Consistent marginals for the spin-1 Ising comb with a field along z and a Dzyaloshinskii–Moriya term

Each cell n ∈ ℤ has spins aₙ and bₙ of length 1 (ħ = 1), and

H = Σₙ [aˣₙaˣₙ₊₁ − 0.25 aˣₙbˣₙ − 0.5 (aᶻₙ + bᶻₙ) + 0.5 (aᶻₙaˣₙ₊₁ − aˣₙaᶻₙ₊₁)].

Bound the ground-state energy per cell, e, by requiring a cluster's density matrix to look translation invariant.

Gaps and percentages come from the printed, rounded numbers, unless stated otherwise.

On the consecutive sites a₁, b₁, a₂, sharing each term equally among its copies gives

K = aˣ₁aˣ₂ − (1/4) (aˣ₁bˣ₁ + aᶻ₁ + aᶻ₂) − (1/2) bᶻ₁ + (1/2) (aᶻ₁aˣ₂ − aˣ₁aᶻ₂),

whose translates add up to H. The lowest of the 27 levels of K is −1.9857. So e ≥ −1.986 (bounds are verified and rounded outwards). Averaged over translations, the true state has the same reduced density matrix (marginal) on a₁ and a₂, and minimizing ⟨K⟩ under that condition raises the bound to −1.671. To see what matters, each row below requires one more operator to have the same mean on all its copies in the cluster. Each was picked for its gain and simplicity, from up to 13 tried at that step. Any last rows that gained almost nothing are left out.

operator | copies' means in the previous optimal density matrix | e ≥ | part of the full gain so far
aˣₙ | 0.87, −0.85 | −1.816 | 54%

The multipliers of these conditions add terms that cancel between translates. Rounded, they give the certificate

K′ = aˣ₁aˣ₂ − 0.25 aˣ₁bˣ₁ − 0.25 aᶻ₁ − 0.25 aᶻ₂ − 0.5 bᶻ₁ + 0.5 (aᶻ₁aˣ₂ − aˣ₁aᶻ₂) + 0.1 aˣ₁ − 0.1 aˣ₂.

The lowest of the 27 levels of K′ is −1.8154. So e ≥ −1.816. The full −1.671 uses all the conditions, in a separate certificate.

On b₁…a₃, equal shares give −2.022, and equal marginals on b₁a₂ and b₂a₃ give −1.661.

operator | copies' means in the previous optimal density matrix | e ≥ | part of the full gain so far | lost if only this row is dropped (from unrounded values)
aˣₙ | 0.88, −0.85 | −1.854 | 47% | 44%
bᶻₙ | 1.00, 0.74 | −1.816 | 57% | under 0.1%
(aˣₙ)² | 0.915, 0.903 | −1.815 | 57% | under 0.1%
bˣₙaˣₙ₊₁ | 0.00, −0.37 | −1.815 | 57% | 8%
bˣₙaᶻₙ₊₁ | −0.15, 0.15 | −1.791 | 64% | 8%
bˣₙ | 0.15, −0.13 | −1.785 | 66% | 2%

Rounded, the multipliers of these conditions give

K″ = aˣ₂aˣ₃ − 0.25 aˣ₂bˣ₂ − 0.25 aᶻ₂ − 0.25 aᶻ₃ − 0.3 bᶻ₁ − 0.2 bᶻ₂ + 0.5 (aᶻ₂aˣ₃ − aˣ₂aᶻ₃) + 0.1 aˣ₂ − 0.1 aˣ₃ + 0.15 bˣ₁aˣ₂ − 0.15 bˣ₂aˣ₃ − 0.2 bˣ₁aᶻ₂ + 0.2 bˣ₂aᶻ₃ + 0.05 bˣ₁ − 0.05 bˣ₂.

The multiplier of (aˣₙ)² rounds to zero. The lowest of the 81 levels of K″ is −1.7953. So e ≥ −1.796. The last row's −1.785 uses the multipliers before rounding, and the full −1.661 uses all the conditions, in separate certificates.

Matrix-product states of bond dimension χ give e ≤ −1.62335 (χ = 2) and −1.62340 (χ = 4 to 32). The best product state found has −1.61820, so the correlation energy is about 0.00520. The table's three lower bounds impose no condition, equal means for the terms of H, and equal marginals. The gap from the third to −1.62340 is given relative to the correlation energy.

best cluster tried of each length | states | no condition | terms of H | marginals | gap | time
a₁b₁a₂ | 27 | −1.986 | −1.986 | −1.671 | 915% | 0.2 s
b₁…a₃ | 81 | −2.022 | −1.986 | −1.661 | 723% | 0.05 s
a₁…a₃ | 243 | −1.727 | −1.715 | −1.62385 | 8.7% | 1 s

Hence −1.62385 ≤ e ≤ −1.62340. The lower bound comes from the marginals on a₁…a₃, by a separate certificate that is not printed. On a₁…a₃, operators outside H close 99.5% of the gap left at −1.715.

uncertified mean (a selection) | optimum on 3 spins | on 5 | trial state
aˣₙaˣₙ₊₁ | −0.823 | −0.926 | −0.929
aˣₙbˣₙ | 0.381 | 0.419 | 0.420
aᶻₙ | 0.304 | 0.260 | 0.257
bᶻₙ | 0.914 | 0.902 | 0.901
aᶻₙaˣₙ₊₁ − aˣₙaᶻₙ₊₁ | −0.286 | −0.024 | −0.022

The optimum has entropy 0.01 bits on a₁b₁a₂ but 1.12 on a₁, a drop that no translation-invariant state can have. On a₁…a₃ the drop is 0.15 bits.

With coefficient g on O = aᶻₙaˣₙ₊₁ − aˣₙaᶻₙ₊₁, equal marginals within a₁…a₃ and freshly optimized trial states with χ ≤ 16 give:

g | e ≥ | e ≤ | product state | gap | ⟨O⟩ at the optimum | in the trial state
0.25 | −1.61999 | −1.61978 | −1.61820 | 13% | −0.009 | −0.009
0.5 | −1.62385 | −1.62340 | −1.61820 | 8.7% | −0.024 | −0.022
0.75 | −1.653 | −1.634 | −1.618 | 119% | −0.931 | −0.320
1 | −1.904 | −1.831 | −1.742 | 82% | −1.040 | −0.910
1.5 | −2.453 | −2.315 | −2.146 | 82% | −1.137 | −1.030